Stability against breakup of charges (−1, +4, −1, −1) of masses (10, 2, 2, 1) in a plane

Four point charges move in a continuous plane, with H = Σ pᵢ²/2mᵢ + Σᵢ<ⱼ qᵢqⱼ/rᵢⱼ and ħ = 1. Particles 1 to 4 have charges −1, +4, −1, −1 and masses 10, 2, 2, 1. E is the bottom of the spectrum, at zero total momentum. Labels such as 12 name groups of particles. Is there a bound state, and by how much?

All bounds are rounded outwards (lower ones down, upper ones up). Percentages come from the printed numbers and, except the first trial function's, are rounded down.

By the HVZ theorem the continuum starts at the lowest breakup into two fragments. A trial energy proves binding only against lower bounds on those. A fragment with no attraction counts as 0, and a pair with attraction −g/r and ν = 1/mᵢ + 1/mⱼ has −2g²/ν. Triples are bounded below by a verified local energy (Barta) or by their pairs. Upper bounds come from Gaussians or from their own breakups. Rounded outwards:
12: g = 4, ν = 0.6, energy [−53.334, −53.333]
23: g = 4, ν = 1, energy −32
24: g = 4, ν = 1.5, energy [−21.334, −21.333]
123: [−79.313, −79.020], at least 48% below its pair 12
124: [−68.997, −68.736], at least 28% below its pair 12
234: [−47.288, −47.160], at least 47% below its pair 23

The breakups are:
fragments | their charges | energy
123 + 4 | +2, −1 | [−79.313, −79.020]
124 + 3 | +2, −1 | [−68.997, −68.736]
12 + 34 | +3, −2 | [−53.334, −53.333]
234 + 1 | +2, −1 | [−47.288, −47.160]
14 + 23 | −2, +3 | −32
13 + 24 | −2, +3 | [−21.334, −21.333]
134 + 2 | −3, +4 | 0
The lowest is 123 + 4. If the lowest breakup has oppositely charged fragments, their 1/r tail binds them. Here every breakup is of that type. So the system is bound whatever a trial function gives.

A first trial function is exp(−Σ aᵢⱼrᵢⱼ²), with a₁₂ = 66, a₂₃ = 16, a₂₄ = 3.9 and the rest zero. Its kinetic energy is Σaν ≈ (66 × 0.6 + 16 × 1 + 3.9 × 1.5) ≈ 61.5. Each ⟨1/r⟩ is √(2π/Ω), where Ω is the pair's resistance in a network of conductances aᵢⱼ: Ω₁₂ = 0.01515, Ω₁₃ = 0.07765, Ω₁₄ = 0.2716, Ω₂₃ = 0.06250, Ω₂₄ = 0.2564, Ω₃₄ = 0.3189. The potential energy is −4 × 20.36 + 8.995 + 4.810 − 4 × 10.03 − 4 × 4.950 + 4.439 ≈ −123.1. The total, about −61.6, is 22% short of −79.313.

Sums of such Gaussians, with every aᵢⱼ locally optimized as a random search adds terms, under a growing cap on their widths, give in ball arithmetic the upper bounds U. Margins are relative, and rounded down.
Gaussians | U | margin below −79.313 | below −79.020 (no proof) | seconds
1 | −67.6 | −14.8% | −14.5% | 0.02
3 | −80.6 | 1.62% | 1.99% | 0.07
8 | −85.9 | 8.30% | 8.70% | 0.2
20 | −87.361 | 10.1% | 10.5% | 0.8
60 | −87.733 | 10.6% | 11.0% | 2.3
200 | −87.766 | 10.6% | 11.0% | 10

U first passes −79.313 with three Gaussians. The system is bound, by at least 8.45. A separate splitting of H into triples gives E ≥ −89.47, so the binding energy is at most 10.5.

In the last trial state (⟨1/r⟩ is rounded so as to raise the energy, and ⟨r⟩ is uncertified):
pairs | qᵢqⱼ | ⟨1/r⟩ | ⟨r⟩ | ⟨r⟩ of the pair alone
12 | −4 | 26.959 | 0.0736 | 0.0750
13 | +1 | 12.491 | 0.136 | –
14 | +1 | 7.4183 | 0.249 | –
23 | −4 | 15.159 | 0.131 | 0.125
24 | −4 | 8.2683 | 0.247 | 0.188
34 | +1 | 6.1071 | 0.282 | –